Exactly solvable pieces for the spin-1 Heisenberg model on a bond-depleted triangular lattice, J = (1, 1, 1)

Spins 1 sit on an infinite triangular lattice with 1/3 of its bonds removed. Its 2D cell has four sites (A, B1, B2, C), and B2(1,0) is B2 shifted by (1,0) cells. Each cell's eight bonds form three symmetry classes:
class 1, J₁ = 1: B1–B2, B1–B2(1,0) (making chains)
class 2, J₂ = 1: A–C, A–C(−1,0) (making chains)
class 3, J₃ = 1: A–B1, A–B1(−1,1), A–B2, A–B2(0,1) (making a connected net)
H = Σ J Sᵢ·Sⱼ counts each bond once, with ħ = 1. Bound the ground-state energy per site, e.

Decimal bounds are rounded outwards (lower ones down, upper ones up). Gaps and percentages come from the printed numbers.

Let cₖ be the mean of ⟨S·S⟩ over class k. The classes have 1/2, 1/2 and 1 bonds per site, so e = (1/2)c₁ + (1/2)c₂ + c₃. An operator inequality on a small piece, averaged over its symmetry copies, constrains c₁, c₂ and c₃ in any state. Minimizing e under such constraints gives a lower bound. A piece's sites are numbered as listed, and a sum of spins shares its letter with its quantum number.

Single bonds allow −2 ≤ c₁, c₂, c₃ ≤ 1, so e ≥ −4, with the optimum c = (−2, −2, −2).

Stars.
(a) On the four-arm star {A, B1, B2, C, C(−1,0)}, K = S₂+S₃+S₄+S₅ and T = S₁+K give S₁·K = (1/2)T(T+1) − (1/2)K(K+1) − 1, with minimum −5 at (K, T) = (4, 3) (next −4 at (3, 2), then −3 at (2, 1)). Its bonds 1–4, 1–5 (class 2) and 1–2, 1–3 (class 3) give 2c₂ + 2c₃ ≥ −5, which the last optimum's −8 violates.
(b) The four-arm star {B1, A, B2, B2(1,0), A(1,−1)} has the levels of (a). Its bonds 1–3, 1–4 (class 1) and 1–2, 1–5 (class 3) give 2c₁ + 2c₃ ≥ −5, which the last optimum's −8 violates.
By (a) and (b), e = (1/4)(2c₂ + 2c₃) + (1/4)(2c₁ + 2c₃) ≥ −5/4 − 5/4 = −5/2, now at c = (−3/2, −3/2, −1).

Simplices.
(c) On the triangle {A, B1, B2}, T = S₁+S₂+S₃ gives S₁·S₂ + S₁·S₃ + S₂·S₃ = (1/2)T(T+1) − 3, with minimum −3 at T = 0 (next −2 at 1, then 0 at 2). Its bonds 2–3 (class 1) and 1–2, 1–3 (class 3) give c₁ + 2c₃ ≥ −3, which the last optimum's −7/2 violates.
The new optimum also rests on a piece of an earlier kind.
(d) On the two-arm star {A, C, C(−1,0)}, K = S₂+S₃ and T = S₁+K give S₁·K = (1/2)T(T+1) − (1/2)K(K+1) − 1, with minimum −3 at (K, T) = (2, 1) (next −2 at (1, 0), then −1 at (1, 1) and (2, 2)). Its two bonds of class 2 give 2c₂ ≥ −3, which the last optimum's −3 just meets.
By (d) and (c), e = (1/4)(2c₂) + (1/2)(c₁ + 2c₃) ≥ −3/4 − 3/2 = −9/4, now at c = (−3/2, −3/2, −3/4).

Pieces with weighted inner bonds.
(e) On the 7-site piece {A, C, C(−1,0), B1, B2, B2(0,1), B1(−1,1)}, K = S₄+S₅, L = S₆+S₇, M = S₂+S₃+K+L and T = S₁+M give S₁·M + S₆·S₇ + S₄·S₅ = (1/2)T(T+1) − (1/2)M(M+1) + (1/2)L(L+1) + (1/2)K(K+1) − 5, with minimum −7 at (K, L, M, T) = (0, 0, 2, 1), (0, 1, 3, 2) and (1, 1, 4, 3) (next −6), up to swapping like groups of sites. Its bonds 4–5, 6–7 (class 1), 1–2, 1–3 (class 2) and 1–4, 1–5, 1–6, 1–7 (class 3) give 2c₁ + 2c₂ + 4c₃ ≥ −7, which the last optimum's −9 violates.
By (e), e = (1/4)(2c₁ + 2c₂ + 4c₃) ≥ −7/4, now at c = (−1, −7/6, −2/3).

Trial states give upper bounds.
Point the spins in a plane, with A at 0°, B1 at 120°, B2 at 240°, C at 180° in every cell. Then c₁ = cos 120°, c₂ = cos 180° and c₃ = cos 120°, so e ≤ −5/4 = −1.25.
Put B2 and C down and A and B1 up in every cell. Then 2 of 2, 2 of 2 and 2 of 4 bonds are antiparallel, so c = (−1, −1, 0) and e ≤ −1.
On each antiparallel bond, with i up and j down, now apply exp(−2iθ SˣᵢSʸⱼ), and write s = sin θ, u = cos θ. These gates commute, and a partner of spin S shortens a site's mean spin by u^(2S). Summing 2S over a site's partners gives m = 8 (A, B2) and 4 (B1, C). With g = uᵐ⁻¹, a gated bond's ⟨S·S⟩ is multiplied by gᵢgⱼ + s(gᵢ + gⱼ), and any other's by u^(2S) for each partner that its ends don't share:
  c₁ = −u¹⁰ − su³ − su⁷
  c₂ = −u¹⁰ − su³ − su⁷
  c₃ = (1/2)u⁸ − (1/2)u¹⁴ − su⁷
At s = 0.2, c ≈ (−1.17687, −1.17687, −0.12442) and e ≤ −1.3012.
Or isolate the bonds {A, C} and {B1, B2}, repeated in every cell. Rotation-averaged ground states make all other bonds vanish. So e ≤ (−2 × 2)/4 = −1.

Each row keeps the pieces above it, except in the last column. Gaps run from the exact fractions above to the −1.3012 of the gated state, relative to its magnitude.
pieces added | inequalities kept for these pieces (the strongest for each left side) | e ≥ | gap | e ≥ from these and single bonds
single bonds | 6 | −4.0000 | 207% | −4.0000
stars | 10 | −2.5000 | 92% | −2.5000
simplices | 1 | −2.2500 | 73% | −2.5000
pieces with weighted inner bonds | 29 | −1.7500 | 34% | −1.7500
The last column also rests on:
  for simplices, e = (1/2)c₂ + (1/2)(c₁ + 2c₃) ≥ −1 − 3/2 = −5/2
Of the inequalities kept in all rows together, 35 aren't printed above, as no bound in the table needs them.

So −1.7500 ≤ e ≤ −1.3012. With e ≤ −1.3012, the inequalities above force −1.500 ≤ c₂ ≤ 0.398; c₃ ≤ 0.449.

Varying J₃ alone also uses:
  2c₁ ≥ −3, from equal weights on the two-arm star {B1, B2, B2(1,0)}
  2c₁ + 8c₃ ≥ −8, from weights 2 (1–2, 1–3, 1–4, 1–5) and 1 (2–3, 4–5) on the bow tie {A, B1, B2, B2(0,1), B1(−1,1)}
  4c₁ + 6c₃ ≥ −8, from weights 2 (1–2, 1–3, 1–4, 1–5) and 1 (2–3, 4–5) on the bow tie {B1, A, B2, B2(1,0), A(1,−1)}
  2c₁ + 4c₂ + 8c₃ ≥ −12, from weights 2 (1–2, 1–3, 1–4, 1–5, 1–6, 1–7) and 1 (4–5, 6–7) on the 7-site piece {A, C, C(−1,0), B1, B2, B2(0,1), B1(−1,1)}
The bound is then a broken line:
J₃ | optimal c | e ≥
0 to 1 | (−3/2, −3/2, −1/4) | −3/2 − (1/4)J₃
1 to 11/8 | (−1, −7/6, −2/3) | −13/12 − (2/3)J₃
11/8 to 2 | (−4/5, −1, −4/5) | −9/10 − (4/5)J₃